Counting the levels of the Deutsch potential

In the continuum in three dimensions, H = −½∇² + V(r) in atomic units, with V(r) = −(1 − e^(−0.1r))/r. For E = −0.005, −0.009 and −0.02, limit the number N(ℓ) of levels below E with angular momentum ℓ, and the total Σ(2ℓ + 1)N(ℓ).

Limits and their constants are rounded outwards to the digits shown (lower ones down, upper ones up), before being turned into whole counts. The tables' limits and the percentages come from the printed numbers.

In t = ln r, N(ℓ) counts the levels of −d²/dt² − q below −λ², where λ = ℓ + ½ and q = r²(E − V)/0.5. At E = −0.005, q = r(2 − 0.01r − 2e^(−0.1r)), which peaks at r ≈ 100 and vanishes at 200. As q ≤ 100 ≤ 10.5², only ℓ ≤ 9 can count (Hardy). Each nodal interval needs its own share of ∫q₊^p dt, where q₊ = max(q, 0) (Bargmann for p = 1, otherwise Glaser–Martin–Grosse–Thirring):
∫q₊ dt ≈ 180.00001, times 1/2, gives N ≤ 90.01/λ
∫q₊² dt ≈ 12713, times 3/16, gives N ≤ 2384/λ³
∫q₊⁴ dt ≈ 8.9626×10⁷, times 945/8192, gives N ≤ 10340000/λ⁷
∫√q₊ dt ≈ 25.705, times 2/π, gives N ≤ 16.37, as V is monotonic (Calogero–Cohn)
Solvable wells in t, with y ∝ r^b, give both limits. Morse's c + A(2y − y²) has ⌈(√A − √(λ² − c))/|b| − ½⌉ levels. A negative count means none. Interval arithmetic proves:
(a) Aimed at ℓ = 0, y = r/100 allows q ≥ −10.01 + 110(2y − y²), so N ≥ ⌈9.988 − √(λ² + 10.01)⌉.
(b) Aimed at ℓ = 0, y = r/100 allows q ≤ 100(2y − y²), so N ≤ ⌈9.500 − λ⌉.
The table has the three integral limits that depend on λ, which are to be rounded down, and the lettered ones, which are to be rounded up. Then come the range that all the limits prove, Calogero and Cohn's included, and the true N from a validated node count.
ℓ | p=1 | p=2 | p=4 | (a) | (b) | proved | N
0 | 180.1 | 19100 | 1330000000 | 6.78 | 9.00 | 7–9 | 8
1 | 60.1 | 707 | 606000 | 6.48 | 8.00 | 7–8 | 7
2 | 36.1 | 153 | 17000 | 5.95 | 7.00 | 6–7 | 7
3 | 25.8 | 55.7 | 1610 | 5.26 | 6.00 | 6 | 6
4 | 20.1 | 26.2 | 277 | 4.48 | 5.00 | 5 | 5
5 | 16.4 | 14.4 | 67.92 | 3.64 | 4.00 | 4 | 4
6 | 13.9 | 8.69 | 21.1 | 2.75 | 3.00 | 3 | 3
7 | 12.1 | 5.66 | 7.75 | 1.84 | 2.00 | 2 | 2
8 | 10.6 | 3.89 | 3.23 | 0.91 | 1.00 | 1 | 1
9 | 9.48 | 2.79 | 1.49 | −0.03 | 0.00 | 0 | 0
The total, 281, is bracketed by 7 + 21 + 30 + 42 + 45 + 44 + 39 + 30 + 17 = 275 and 9 + 24 + 35 + 42 + 45 + 44 + 39 + 30 + 17 = 285. For ℓ ≤ 9, Bargmann alone allows 1761, and all the integrals 803. Numerically, as λ rises from ½, N drops at λ ≈ 1.220, 2.714, 4.035, 5.244, 6.375, 7.448, 8.484 and 9.497. These have Σλ ≈ 45.017 and Σλ³ ≈ 2371.2, which are 50% and 99% of their Lieb–Thirring limits, 90.01 and 2384.

At E = −0.009, q = r(2 − 0.018r − 2e^(−0.1r)), which peaks at r ≈ 56 and vanishes at 111. As q ≤ 55.15 ≤ 7.5², only ℓ ≤ 6 can count. The integrals are about 91.111, 3559.2, 7693200 and 17.626, so N ≤ 45.56/λ, 667.4/λ³, 887500/λ⁷ and 11.23.
(a) Aimed at ℓ = 4, y = r/56 allows q ≥ −11.94 + 67(2y − y²), so N ≥ ⌈7.685 − √(λ² + 11.94)⌉.
(b) Aimed at ℓ = 0, y = (r/60)^(5/4) allows q ≥ −1.34 + 55(2y − y²), so N ≥ ⌈5.432 − 4√(λ² + 1.34)/5⌉.
(c) Aimed at ℓ = 0, y = r/56 allows q ≤ 56(2y − y²), so N ≤ ⌈6.984 − λ⌉.
ℓ | p=1 | p=2 | p=4 | (a) | (b) | (c) | proved | N
0 | 91.2 | 5340 | 114000000 | 4.19 | 4.42 | 6.49 | 5–7 | 5
1 | 30.4 | 198 | 52000 | 3.91 | 3.91 | 5.49 | 4–6 | 5
2 | 18.3 | 42.8 | 1460 | 3.42 | 3.22 | 4.49 | 4–5 | 4
3 | 13.1 | 15.6 | 138 | 2.76 | 2.48 | 3.49 | 3–4 | 3
4 | 10.2 | 7.33 | 23.8 | 2.01 | 1.71 | 2.49 | 3 | 3
5 | 8.29 | 4.02 | 5.83 | 1.18 | 0.93 | 1.49 | 2 | 2
6 | 7.01 | 2.44 | 1.82 | 0.32 | 0.15 | 0.49 | 1 | 1
The total, 123, is bracketed by 5 + 12 + 20 + 21 + 27 + 22 + 13 = 120 and 7 + 18 + 25 + 28 + 27 + 22 + 13 = 140.

At E = −0.02, q = r(2 − 0.04r − 2e^(−0.1r)), which peaks at r ≈ 28 and vanishes at 49.7. As q ≤ 21.24 ≤ 5.5², only ℓ ≤ 4 can count. The integrals are about 30.137, 445.74, 141490 and 9.6350, so N ≤ 15.07/λ, 83.58/λ³, 16330/λ⁷ and 6.14.
Pöschl and Teller's c + Ay/(1 + y)² has ⌈(√(A + b²/4) − 2√(λ² − c))/b − ½⌉ levels.
(a) Aimed at ℓ = 3, y = (r/28)^(5/4) allows q ≥ −2.8 + 24(2y − y²), so N ≥ ⌈3.419 − 4√(λ² + 2.8)/5⌉.
(b) Aimed at ℓ = 0, y = (r/29)^(3/2) allows q ≥ −0.2 + 21(2y − y²), so N ≥ ⌈2.555 − 2√(λ² + 0.2)/3⌉.
(c) Aimed at ℓ = 3, y = (r/26)³ allows q ≤ 5.9 + 64y/(1 + y)², so N ≤ ⌈2.214 − 2√(λ² − 5.9)/3⌉ for λ² > 5.9.
(d) Aimed at ℓ = 0, y = r/26 allows q ≤ 22(2y − y²), so N ≤ ⌈4.191 − λ⌉.
ℓ | p=1 | p=2 | p=4 | (a) | (b) | (c) | (d) | proved | N
0 | 30.2 | 669 | 2100000 | 2.02 | 2.10 | none | 3.70 | 3–4 | 3
1 | 10.1 | 24.8 | 956 | 1.62 | 1.51 | none | 2.70 | 2–3 | 2
2 | 6.03 | 5.35 | 26.8 | 1.01 | 0.86 | 1.82 | 1.70 | 2 | 2
3 | 4.31 | 1.95 | 2.54 | 0.31 | 0.20 | 0.54 | 0.70 | 1 | 1
4 | 3.35 | 0.92 | 0.44 | −0.43 | −0.46 | −0.31 | −0.30 | 0 | 0
The total, 26, is bracketed by 3 + 6 + 10 + 7 = 26 and 4 + 9 + 10 + 7 = 30.